Quantum bond vibrations in a C₁₆H₁₂ skeleton with one four-membered ring and two six-membered rings

In a Su–Schrieffer–Heeger model without Coulomb terms, 16 π electrons in all, each of spin ½, move on 16 carbon atoms, bonded along 1–2–3–4–5–6–7–8–9–10–11–12–3, 6–11, 9–14–13–10, 13–15–16. The one-electron matrix h has −t on each of the 18 bonds, and each t is the coordinate of its own untruncated oscillator, with the potential (t − 1)²/κ and the quantum ω. In units of an unstrained bond's hopping, κ = 0.4 and ω = 0.05. Enclose the ground energy E, counted from the free oscillators' zero-point energy.

Bounds are rounded outwards (lower ones down, upper ones up), and both terms of a bond's energy are rounded so as to lower it. The tables' gaps come from the printed numbers.

At t = 1, det(x + h) = x¹⁶ − 18x¹⁴ + 125x¹² − 432x¹⁰ + 800x⁸ − 791x⁶ + 384x⁴ − 71x² + 1. The occupied Hückel levels are −2.531, −2.094, −1.675, −1.310, −1.198, −0.913, −0.635, −0.124, which give −20.960. A Lewis structure that doubles 1–2, 3–12, 4–5, 6–11, 7–8, 9–14, 10–13, 15–16, at t = 1.4, gives E ≤ −8·2.4 = −19.2.

At any geometry the electrons' energy is at least −tr|X|, with X = h − μ, and tr|X| ≤ tr(A + XA⁻¹X)/2 for every matrix A > 0. That is quadratic in the t's, so H lies above a set of softened harmonic oscillators. For μ = 0 and a diagonal A, each atom adds −A/2. A bond gains −ct², with c the mean of 1/A on its two atoms, and its ground energy is −c/(1 − κc) + (ω/2)(√(1 − κc) − 1).
A = 1.9, as in McClelland's bound, gives E ≥ −16·0.95 − 18(0.6667 + 0.0028) = −27.251. Better, take A = 1.4 on the two atoms with one bond, 1.8 on the eight atoms with two bonds and 2.2 on the six atoms with three bonds:
two bonds of type 1–2: c = 40/63, 1 − κc = 47/63, energy −0.8511 − 0.0035
two bonds of type 2–2: c = 5/9, 1 − κc = 7/9, energy −0.7143 − 0.003
ten bonds of type 2–3: c = 50/99, 1 − κc = 79/99, energy −0.633 − 0.0027
four bonds of type 3–3: c = 5/11, 1 − κc = 9/11, energy −0.5556 − 0.0024
So E ≥ −(2·1.4 + 8·1.8 + 6·2.2)/2 − 2·0.8546 − 2·0.7173 − 10·0.6357 − 4·0.558 = −26.9328.

From above, relaxing the bonds to t = 1 + κp, with p the bond order, moves the levels to −3.06, −2.56, −2.08, −1.64, −1.52, −1.19, −0.86, −0.32, at an elastic cost of 2.753. From the unrounded levels, that determinant gives E ≤ −23.679, and mixing in states with one phonon and one electron–hole pair gives E ≤ −23.698 (30 ms). The unrounded levels' HOMO–LUMO gap goes from 0.247 to 0.630. The tables give upper minus lower bound relative to the upper bound's gain over Hückel, here 2.738. The choice A = |X|, with μ at the Fermi level, makes the inequality exact at one geometry. At the relaxed one its diagonal is 1.27, 1.69, 1.95, 1.62, 1.63, 1.94, 1.58, 1.65, 1.82, 1.70, 1.96, 1.55, 1.79, 1.34, 1.71, 1.21. The first two rows are worked above, and each later bound is a separate certificate with a full matrix A.
A | E ≥ | gap
a number | −27.251 | 130%
by number of bonds | −26.9328 | 118%
|X| with every t ≈ 1.23 | no bound: the oscillators are unstable | undefined
|X| at the relaxed geometry | −23.780 | 3.0%
optimized (10 ms) | −23.778 | 2.9%

At the relaxed geometry the comparison potential touches the true one and is convex, so for classical nuclei that geometry is the global minimum (to 10⁻⁶ in energy). The optimized A leaves frequencies of 0.40 to 0.91 times ω. Against the determinant it loses 0.099, 1.5% of that in the potential's minimum and 98.5% in zero-point energy, while the phonon admixture gains 0.019. Uncertified:
bonds | Hückel p | relaxed t | mean t in the lower bound
1–2 | 0.90 | 1.37 | 1.37
2–3 | 0.41 | 1.15 | 1.15
3–4 | 0.52 | 1.21 | 1.21
3–12 | 0.68 | 1.28 | 1.28
4–5 | 0.75 | 1.31 | 1.30
5–6 | 0.53 | 1.21 | 1.21
6–7, 10–11 | 0.61 | 1.24 | 1.24
6–11 | 0.46 | 1.19 | 1.19
7–8 | 0.64 | 1.26 | 1.26
8–9 | 0.65 | 1.26 | 1.26
9–10 | 0.61 | 1.26 | 1.24
9–14 | 0.24 | 1.07 | 1.09
10–13 | 0.18 | 1.05 | 1.07
11–12 | 0.54 | 1.21 | 1.21
13–14 | 0.79 | 1.34 | 1.33
13–15 | 0.49 | 1.17 | 1.17
15–16 | 0.85 | 1.36 | 1.35

one change | range of relaxed t | E ≥, relaxed A | E ≥, optimized A | E ≤ | gap
ω = 0.03 | as above | −23.740 | −23.739 | −23.691 | 1.8%
ω = 0.3 | as above | −24.280 | −24.233 | −23.782 | 16%
ω = 0.5 | as above | −24.680 | −24.565 | −23.836 | 25%
ω = 1 | as above | −25.679 | −25.319 | −23.945 | 46%
κ = 0.1 | 1.02 to 1.09 | −21.667 | −21.666 | −21.639 | 4.0%
κ = 0.2 | 1.03 to 1.18 | −22.371 | −22.370 | −22.321 | 3.6%
κ = 0.3 | 1.04 to 1.28 | −23.075 | −23.074 | −23.008 | 3.2%
κ = 1.2 | 1.10 to 2.14 | unstable | −29.507 | −29.324 | 2.2%
κ = 1.5 | 1.10 to 2.44 | unstable | −31.696 | −31.471 | 2.1%